Glauber dynamics of the Ising model with mixed couplings on the three-leg tube

Every site of the three-leg tube (each site has 2 leg bonds and 2 rung bonds) has a spin + or −. A configuration's weight has a factor 5/4 per leg bond with equal spins and 3/5 per rung bond with equal spins. At rate 1 each site is redrawn given the rest. Bound the generator's least nonzero decay rate Δ, for all large periodic systems whose length is a multiple of 6 cells.

All bounds and ranges are rounded outwards (lower limits down, upper ones up). The percentage width comes from the printed bounds.

Dobrushin's bound. A one-site difference between two coupled copies heals at rate 1. It spreads to a neighbour no faster than its influence, the total variation by which it changes that neighbour's law. So Δ ≥ 1 − Σ influence. Throughout, outside neighbours are treated as independent, even if shared or adjacent, which only adds cases. A site's law, as one neighbour (the partner) changes, with one row for each value of its odds:
other neighbours | odds +:− without the partner | P(+) if the partner is +, − | influence (decimals rounded up)
leg bond:
leg +, rung ++ | 9:20 | 9/25, 9/34 | 81/850
leg +, rung +− | 5:4 | 25/41, 1/2 | 9/82
leg +, rung −− | 125:36 | 625/769, 25/34 | 0.0775
leg −, rung ++ | 36:125 | 9/34, 144/769 | 0.0775
leg −, rung +− | 4:5 | 1/2, 16/41 | 9/82
leg −, rung −− | 20:9 | 25/34, 16/25 | 81/850
rung bond:
leg ++, rung + | 15:16 | 9/25, 25/41 | 256/1025
leg ++, rung − | 125:48 | 25/41, 625/769 | 0.2030
leg +−, rung + | 3:5 | 9/34, 1/2 | 4/17
leg +−, rung − | 5:3 | 1/2, 25/34 | 4/17
leg −−, rung + | 48:125 | 144/769, 16/41 | 0.2030
leg −−, rung − | 16:15 | 16/41, 16/25 | 256/1025
With the largest influences rounded up, 1 − (2·9/82 + 2·0.2498) gives Δ ≥ 0.280.

Pairs. Minus the generator is a sum H of projectors hₓ = 1 − (conditional average over site x), which commute unless adjacent, so H² ≥ H + Σ{h,h′} over bonds. Also {h,h′} ≥ −c(h + h′), with c the two sites' maximal correlation given the rest. The largest distinct values:
bond | their odds without each other | joint weights | c²
leg | 5:4, 5:4 | [[25,16], [16,16]] | 144²/(41·32·41·32) = 81/6724
rung | 15:16, 15:16 | [[225,400], [400,256]] | 102400²/(625·656·625·656) = 0.0624
So the largest c on each bond equals the largest influence, and this gains nothing on Dobrushin.

The coefficient of h may depend on the other sites, which h leaves alone. An exact check shows {h,h′} + ah + a′h′ ≥ 0 with these a, listed by the site's odds without its partner, for partner +, −:
leg bond: 9:20 → 0.1, 0.1; 125:36 → 0.08, 0.08; 36:125 → 0.08, 0.08; 20:9 → 0.1, 0.1; 5:4 → 0.12, 0.11; 4:5 → 0.11, 0.12
rung bond: 15:16 → 0.24, 0.27; 125:48 → 0.19, 0.26; 48:125 → 0.26, 0.19; 16:15 → 0.27, 0.24; 3:5 → 0.25, 0.23; 5:3 → 0.23, 0.25
Over its bonds, a site's a add up, for example, to 2·0.1 + 2·0.24 = 0.68 amid leg ++, rung ++; 2·0.12 + 0.27 + 0.19 = 0.7 amid leg ++, rung +−; 0.1 + 0.08 + 2·0.25 = 0.68 amid leg +−, rung ++; 0.11 + 0.11 + 0.23 + 0.23 = 0.68 amid leg +−, rung +−; 0.08 + 0.1 + 2·0.25 = 0.68 amid leg +−, rung −−; 2·0.12 + 0.19 + 0.27 = 0.7 amid leg −−, rung +−; 2·0.1 + 2·0.24 = 0.68 amid leg −−, rung −−. The largest possible sum is 0.7, so Δ ≥ 0.3.

Clusters. A semidefinite program shares the products in H² among the bonds and the connected sets of k sites, so that each set's Σb{h,h′} + Σah is ≥ 0 for every boundary. Then Δ ≥ 1 − Σa, summed over the sets that contain a site.
k | shapes | boundary cases | Δ ≥ (each a constant) | Δ ≥ (each a depends on the neighbours) | unknowns in the latter | seconds
2 | 2 | 42 | 0.280 | 0.328 | 24 | 0.03
3 | 3 | 259 | 0.549 | 0.5627 | 100 | 0.4
4 | 7 | 1645 | 0.556 | 0.5657 | 273 | 16
Without the positive products of non-neighbours, k = 4 gives 0.5642.

Upper bound. Δ ≤ ⟨H²⟩/⟨H⟩ for any test function. Take Σεₓuₓ, with u = 1, −1 on +, − and ε having phases in multiples of π/3 whose differences have mean cosine 1 on leg bonds and −1/2 on rung bonds (averaging over the pattern's symmetric images gives every such bond that mean). With dₓ = hₓuₓ, the ratio is 1 + 2Σ_bonds Re(ε*ε′)⟨dd′⟩/Σ_sites |ε|²⟨d²⟩. Each average lies between its extremes over all boundary conditions of a surrounding patch:
patch | ⟨d²⟩ | ⟨dd′⟩ leg | ⟨dd′⟩ rung | Δ ≤
8 sites (0.01 s) | 0.882 to 0.891 | −0.0897 to −0.0875 | 0.202 to 0.205 | 0.577
10 sites (0.02 s) | 0.886 to 0.888 | −0.0892 to −0.0882 | 0.2033 to 0.2038 | 0.5725
14 sites (0.03 s) | 0.8872 to 0.8874 | −0.08877 to −0.08873 | 0.20353 to 0.20357 | 0.5707
20 sites (0.8 s) | 0.887326 to 0.887329 | −0.088751 to −0.08875 | 0.203546 to 0.203548 | 0.5706
Per cell, the last is 1 + (−6·0.08875 − 3·0.203546)/(3·0.887329). So 0.5657 ≤ Δ ≤ 0.5706, a width of 0.86% of the upper bound.